Anticommutation bounds for Ising bonds with mixed axes on a 13-site fragment of the kagome lattice

With Pauli matrices X, Y, Z on 13 sites, H is the sum of
2XᵢXⱼ on i–j = 2–6, 2–7, 5–6, 5–10, 7–8, 8–11, 12–13
ZᵢZⱼ on i–j = 1–4, 1–5, 3–8, 3–9, 4–5, 6–7, 6–10, 7–11, 8–9, 10–12, 11–13
Bound its lowest eigenvalue E₀.

Bounds, including those on the stars' eigenvalues, are rounded outwards (lower ones down, upper ones up). Percentages come from the printed bounds.

The 18 terms alone give E₀ ≥ −7×2 − 11×1 = −25. If strings P anticommute in pairs, (Σ cP)² = Σ c². Split H into such groups, and add up their minima:
  2X₂X₆ + Z₆Z₇ ≥ −√5
  2X₂X₇ + Z₇Z₁₁ ≥ −√5
  2X₅X₆ + Z₁Z₅ ≥ −√5
  2X₅X₁₀ + Z₆Z₁₀ ≥ −√5
  2X₇X₈ + Z₈Z₉ ≥ −√5
  2X₈X₁₁ + Z₁₁Z₁₃ ≥ −√5
  2X₁₂X₁₃ + Z₁₀Z₁₂ ≥ −√5
  the 4 terms left, one by one, ≥ −4
So E₀ ≥ −7×√5 − 4×1 ≥ −19.653.

Halving some terms between two groups does better:
  2X₂X₆ + Z₆Z₇ ≥ −√5
  2X₂X₇ + Z₇Z₁₁ ≥ −√5
  X₅X₆ + Z₁Z₅ ≥ −√2
  X₅X₆ + Z₆Z₁₀ ≥ −√2
  2X₅X₁₀ + Z₄Z₅ ≥ −√5
  2X₇X₈ + Z₃Z₈ ≥ −√5
  X₈X₁₁ + Z₈Z₉ ≥ −√2
  X₈X₁₁ + Z₁₁Z₁₃ ≥ −√2
  2X₁₂X₁₃ + Z₁₀Z₁₂ ≥ −√5
  Z₁Z₄ ≥ −1
  Z₃Z₉ ≥ −1
So E₀ ≥ −5×√5 − 4×√2 − 2×1 ≥ −18.838.

Or split H into stars, each with half of each of one site's bonds. Their lowest eigenvalues are at least −1 for {1,3,4,9}, −2 for {2}, −2.237 for {5,6,7,8}, −1.415 for {10,11} and −1.119 for {12,13}, so E₀ ≥ −20.016.

From above, take a stabilizer state with X₂X₆ = X₂X₇ = X₅X₆ = X₅X₁₀ = X₇X₈ = X₈X₁₁ = X₁₂X₁₃ = Z₁Z₄ = Z₃Z₉ = −1. The other 9 terms average 0, as each anticommutes with one of these (Z₁Z₅ with X₅X₆, Z₃Z₈ with X₇X₈, Z₄Z₅ with X₅X₆, Z₆Z₇ with X₂X₆, Z₆Z₁₀ with X₂X₆, Z₇Z₁₁ with X₂X₇, Z₈Z₉ with X₇X₈, Z₁₀Z₁₂ with X₅X₁₀, …). So E₀ ≤ −7×2 − 2×1 = −16.

A Lanczos vector on 8192 states certifies E₀ ≤ −16.48754. Relative to that upper bound, the groups are 14% off, the stars 21% and the stabilizer state 3.0%. A moment bound minimizes ⟨H⟩ requiring only ⟨O†O⟩ ≥ 0, for O in the span of 1 and:
  the 39 single Paulis (29 moments after symmetry): E₀ ≥ −22.001, 33% off
  the 18 terms, knowing only which anticommute (Lovász): E₀ ≥ −18.644, 13% off
  the terms, with their true products (63 moments): E₀ ≥ −16.867, 2.3% off
  + all strings on a site or bond (214 moments): E₀ ≥ −16.561, 0.45% off
  + products of touching terms (294 moments, 0.2 s): E₀ ≥ −16.48757, <0.001% off
  + products of any two terms (907 moments, 2 s): E₀ ≥ −16.48755, <0.001% off

Uncertified means of each type of term:
term | Lovász | last relaxation | a ground state
XX | −0.841 | −0.963 | −0.963
ZZ | −0.624 | −0.272 | −0.272